Three electrons in a triple well, in one dimension

Three electrons (ħ = m = 1) move in the continuum on the whole line, in the potential v(x) = −4/cosh²(x + 2) − 5/cosh²(x) − 5/cosh²(x − 2). They have the softened Coulomb repulsion w(r) = 2/√(r² + 1). E is the lowest doublet, and E′ the lowest quartet.

Bounds, including those on v, orbital energies and Onsager's cost, are rounded outwards (lower ones down, upper ones up). Gaps and the percentage recovered come from the printed numbers.

Cutting the line at ±6 with Neumann conditions can only lower E, and v ≥ −0.007 outside. With one, two or three electrons out there, their repulsion dropped and the rest bounded as below, the energy is at least −8.120 − 0.007 = −8.127, −4.726 − 2 × 0.007 = −4.740 or −3 × 0.007 = −0.021. So a lower bound for |x| < 6 holds on the whole line, up to −8.127.

Inside the cuts, orbitals 1 to 4 have energies of at least −4.726, −4.123, −3.407, −2.472. Dropping w gives E ≥ −2 × 4.726 − 4.123 = −13.575.

Onsager: w is positive definite, so the three electrons with countercharges 0.6, 1.2 and 1.1 at −2, 0 and 2 have energy ≥ 0, self-terms included. In place of their repulsion, v gains 0.6w(|x + 2|) + 1.2w(|x|) + 1.1w(|x − 2|), at a cost of ½(3 + 0.6² + 1.2² + 1.1²)w(0) + 2.04w(2) + 0.66w(4) ≤ 8.155. The new levels inside the cuts give E ≥ −2 × 1.072 − 0.746 − 8.155 = −11.045, recovering 74% of w's effect (about 3.42).

A preliminary trial state gives E ≤ −10.15. Bazley's inequality w ≥ P[P(w + c)⁻¹P]⁻¹P − c holds for any projection P and shift c > 0. If P keeps the orbital products with energy under the cutoff −10.15 + 3c, all others stay at or above −10.15, and a finite matrix gives the bound. Projected singly, the pairs in the orbitals (1,1,2), even or odd under exchange, would trade means for harmonic means:
pair | number | ⟨w⟩ | 1/⟨1/(w + 0.15)⟩ − 0.15
(1,1) even | 1 | 1.489 | 1.365
(1,2) odd | 1.5 | 1.248 − 0.255 ≈ 0.993 | 0.920
(1,2) even | 0.5 | 1.248 + 0.255 ≈ 1.503 | 1.379
First order is about −13.575 + 1.489 + 1.5 × 0.993 + 0.5 × 1.503 ≈ −9.845. The cutoff −9.7 keeps 21 doublets and gives −10.163. The best trial state's main configurations in the first eight orbitals have these uncertified weights.
orbitals | energy | in that matrix's lowest state | in the best trial state
(1,1,2) | −2 × 4.726 − 4.123 = −13.575 | 0.6942 | 0.6850
(1,2,3) | −4.726 − 4.123 − 3.407 = −12.256 | 0.1714 | 0.1742
(1,1,3) | −2 × 4.726 − 3.407 = −12.859 | 0.0877 | 0.0911
(1,1,4) | −2 × 4.726 − 2.472 = −11.924 | 0.0314 | 0.0320
(2,2,3) | −2 × 4.123 − 3.407 = −11.653 | 0.0042 | 0.0046
(1,2,2) | −4.726 − 2 × 4.123 = −12.972 | 0.0040 | 0.0039
(1,3,4) | −4.726 − 3.407 − 2.472 = −10.605 | 0.0026 | 0.0027
all others | – | 0.0045 | 0.0065

Rayleigh–Ritz with walls at ±6 gives upper bounds, and gaps are relative to w's effect, 3.42.
c | cutoff | Neumann states | lower | upper | gap | time
0.15 | −9.7 | 21 | −10.163 | −10.149 | 0.41% | 50 ms
0.7 | −8.05 | 55 | −10.1573 | −10.1550 | 0.067% | 60 ms
1.5 | −5.65 | 143 | −10.15609 | −10.15559 | 0.015% | 80 ms
3 | −1.15 | 497 | −10.155782 | −10.155723 | 0.0017% | 0.22 s
5 | 4.85 | 1266 | −10.1557470 | −10.1557372 | 0.00029% | 1.2 s
With fewer states, Neumann cuts at ±3 give −10.377 inside and −10.355 outside, and walls there give −9.966. Neumann cuts at ±4 give −10.159 inside and −8.481 outside, and walls there give −10.153. Altogether −10.1557470 ≤ E ≤ −10.1557372.

The same method encloses the other state.
state | bound without w (inside the cuts) | main orbitals and weight | lower | upper | minus E
lowest quartet | −12.256 | (1,2,3), 93% | −9.6604203 | −9.6604158 | [0.4953169, 0.4953312]

Other repulsions give:
w | E | E′ − E
0.2/√(r² + 1) | [−13.20284, −13.20282] | [1.21870, 1.21874]
0.5/√(r² + 1) | [−12.65686, −12.65682] | [1.07329, 1.07335]
1/√(r² + 1) | [−11.77640, −11.77632] | [0.84750, 0.84760]
3/√(r² + 1) | [−8.73396, −8.73392] | [0.29710, 0.29716]